The 4pπ level of LiHe⁴⁺ at R = 1.5 bohr

An electron in ℝ³ has H = −½Δ − 3/r_A − 2/r_B in atomic units, with A and B fixed 1.5 apart. In ξ = (r_A+r_B)/1.5 and η = (r_B−r_A)/1.5, 4pπ has axial angular momentum m = 1, 2 nodes in ξ and no node in η. We enclose the 4pπ eigenvalue E.

Bounds are rounded outwards (lower ones down, upper ones up). Gaps and percentages come from the printed numbers, unless stated otherwise.

At R = 0 the level is the 4p state of charge 5, at −25/32. At large R, 4pπ becomes A's n = 4 parabolic state with n₁ = 2, n₂ = 0, at −9/32.

With E = −(8/9)p², 2r_Ar_B(H−E) splits into
X = −∂(ξ²−1)∂ + 1/(ξ²−1) + p²(ξ²−1) − 7.5ξ on ξ > 1 and Y = −∂(1−η²)∂ + 1/(1−η²) + p²(1−η²) − 1.5η on |η| < 1.
Let α be X's third eigenvalue, and β Y's lowest. Both grow with p, and they cancel at the p of 4pπ. So any p and λ with α ≥ λ ≥ −β prove E ≥ −(8/9)p², and the reverse inequalities prove the reverse.

For a lower bound take p = 0.87 and λ = −2.4, and put ν = 7.5/2p = 125/29 and x = 1.74(ξ−1). Expand in Laguerre functions, f = √x e^(−x/2) Σ cₖLₖ⁽¹⁾(x), whose squared norms go as the binomials C(k+1,1). X is the diagonal 3.48(k+1) − ν(ν−1) − 7.5, plus D†D with D = x d/dx + x/2 − 96/29, minus 0.87/(x+3.48). D†D is a sum of squares that link neighbouring k. The last term is −1/4 plus more squares, since f²x/(x+3.48) is the minimum of (f−d)² + xd²/3.48 over a second series d with coefficients dₖ. Dropping the squares that reach k ≥ 5 can only lower X + 2.4. It leaves a diagonal tail ≥ 1.26 and this form, exact in the proof and rounded here:
−16.14c₀² − 25.32c₁² − 27.54c₂² − 22.79c₃² − 11.09c₄² + (2.810c₀ + 2c₁)² + 2(1.810c₁ + 3c₂)² + 3(0.8103c₂ + 4c₃)² + 4(−0.1897c₃ + 5c₄)² + 0.25(c₀ − d₀)² + 0.5(c₁ − d₁)² + 0.75(c₂ − d₂)² + (c₃ − d₃)² + 1.25(c₄ − d₄)² + 0.1437(d₀ − d₁)² + 0.4310(d₁ − d₂)² + 0.8621(d₂ − d₃)² + 1.437(d₃ − d₄)².
Gaussian elimination, here and below on the exact form, gives the pivots 0.394 (d₀), −8.15 (c₀), 1.02 (d₁), −10.7 (c₁), 1.87 (d₂), 3.69 (c₂), 2.84 (d₃), 0.700 (c₃), 1.95 (d₄), 69.4 (c₄). Each negative one counts an eigenvalue under λ, and with 2 negative pivots, α ≥ −2.4.

On series Σ (2l+1)uₗPₗ⁽¹⁾(η) of associated Legendre functions, Y − 2.4 has the form Σ C(l+1,2)[(2l+1)(l²+l−3.9)uₗ² + 1.5(l+2)(uₗ−uₗ₊₁)² + 0.7569(l+2)(l+3)(uₗ−uₗ₊₂)²/(2l+3)]. Dropping the squares that reach l ≥ 5 leaves a tail ≥ 26.1 and this symmetric 4×4 band matrix:
l | diagonal | to l+1 | to l+2 | pivot
1 | 0.6166 | −4.5 | −1.817 | 0.617
2 | 60.49 | −18 | −6.488 | 27.6
3 | 405.0 | −45 | – | 364
4 | 1500 | – | – | 1491
With no negative pivot, β ≥ 2.4 and E ≥ −(8/9)(0.87)² ≥ −0.6728.

For an upper bound keep every square, but set the coefficients with k ≥ 5 or l ≥ 5 to zero, which can only raise α and β. At p = 0.865, λ = −2.5 and ν = 750/173, X + 2.5 gives
−16.25c₀² − 25.58c₁² − 27.99c₂² − 23.48c₃² − 12.05c₄² + (2.835c₀ + 2c₁)² + 2(1.835c₁ + 3c₂)² + 3(0.8353c₂ + 4c₃)² + 4(−0.1647c₃ + 5c₄)² + 5(−1.165c₄)² + 0.25(c₀ − d₀)² + 0.5(c₁ − d₁)² + 0.75(c₂ − d₂)² + (c₃ − d₃)² + 1.25(c₄ − d₄)² + 0.1445(d₀ − d₁)² + 0.4335(d₁ − d₂)² + 0.8671(d₂ − d₃)² + 1.445(d₃ − d₄)² + 2.168d₄²,
with pivots 0.395 (d₀), −8.12 (c₀), 1.03 (d₁), −10.7 (c₁), 1.87 (d₂), 3.67 (c₂), 2.85 (d₃), −1.79 (c₃), 4.14 (d₄), 102 (c₄), so α < −2.5. Y − 2.5 gives Σ C(l+1,2)[(2l+1)(l²+l−4)uₗ² + 1.5(l+2)(uₗ−uₗ₊₁)² + 0.748225(l+2)(l+3)(uₗ−uₗ₊₂)²/(2l+3)], which is about −1.5 at (u₁, u₂, u₃, u₄) = (10, 1, 0, 0). So β < 2.5 and E < −0.6650.

Keeping N Laguerre and L Legendre terms, and tuning p, gives these bounds on E. The spreads are the distances between the two bounds on α, and on β, at the true p.
N | L | α spread | β spread | lower | upper | gap/(−E) | time
0 | 0 | – | – | −1.24 | none | – | 9 ms
4 | 2 | 2 | 0.6 | −0.754 | −0.667 | 13% | 10 ms
5 | 4 | 0.0002 | 0.0003 | −0.668282 | −0.668255 | 0.0040% | 8 ms
6 | 6 | 3×10⁻⁵ | 2×10⁻⁸ | −0.6682658 | −0.6682642 | 0.00024% | 8 ms
8 | 6 | 1×10⁻⁶ | 2×10⁻⁸ | −0.668265508 | −0.668265454 | 8.1×10⁻⁶% | 8 ms
The first row, with no squares, solves 12p + 3.75/p − 14.0625/p² = 7.25. With long cuts but one whole group of squares omitted, the bound is −1.07 without D†D (60% too low), −0.737 without 1.5(1−η) (10% too low), −0.698 without p²(1−η²) (4.4% too low) and −0.6730 without the differences of the dₖ (0.71% too low).

Uncertified, the eigenfunctions of X and Y for 4pπ have ⟨ξ⟩ = 3.423, ⟨ξ²⟩ = 19.05, ⟨η⟩ = 0.157 and ⟨η²⟩ = 0.219. So ⟨1/r_A⟩ = (4/3)(3.423 + 0.157)/(19.05 − 0.219) = 0.253, ⟨1/r_B⟩ = (4/3)(3.423 − 0.157)/(19.05 − 0.219) = 0.231. Their unrounded values give ⟨−½Δ⟩ = 0.554 and, by the virial theorem, dE/dR = 0.076.

Going through the united atom's n = 4 shell, cuts that reach a gap of 0.01% before rounding give:
level | ξ, η nodes | p | N | L | E
4sσ | 3, 0 | 0.82 | 7 | 5 | [−0.60325, −0.60322]
4pσ | 2, 1 | 0.95 | 4 | 5 | [−0.80909, −0.80902]
4pπ | 2, 0 | 0.87 | 5 | 4 | [−0.66829, −0.66825]
4dσ | 1, 2 | 1.0 | 4 | 6 | [−0.91267, −0.91257]
4dπ | 1, 1 | 0.95 | 4 | 5 | [−0.79392, −0.79385]
4dδ | 1, 0 | 0.90 | 4 | 4 | [−0.71718, −0.71716]
4fσ | 0, 3 | 0.96 | 4 | 7 | [−0.81972, −0.81970]
4fπ | 0, 2 | 0.95 | 4 | 6 | [−0.80642, −0.80640]
4fδ | 0, 1 | 0.94 | 3 | 5 | [−0.77869, −0.77867]
4fφ | 0, 0 | 0.92 | 3 | 4 | [−0.74609, −0.74606]
This proves 4dσ < 4fσ < 4pσ < 4fπ < 4dπ < 4fδ < 4fφ < 4dδ < 4pπ < 4sσ.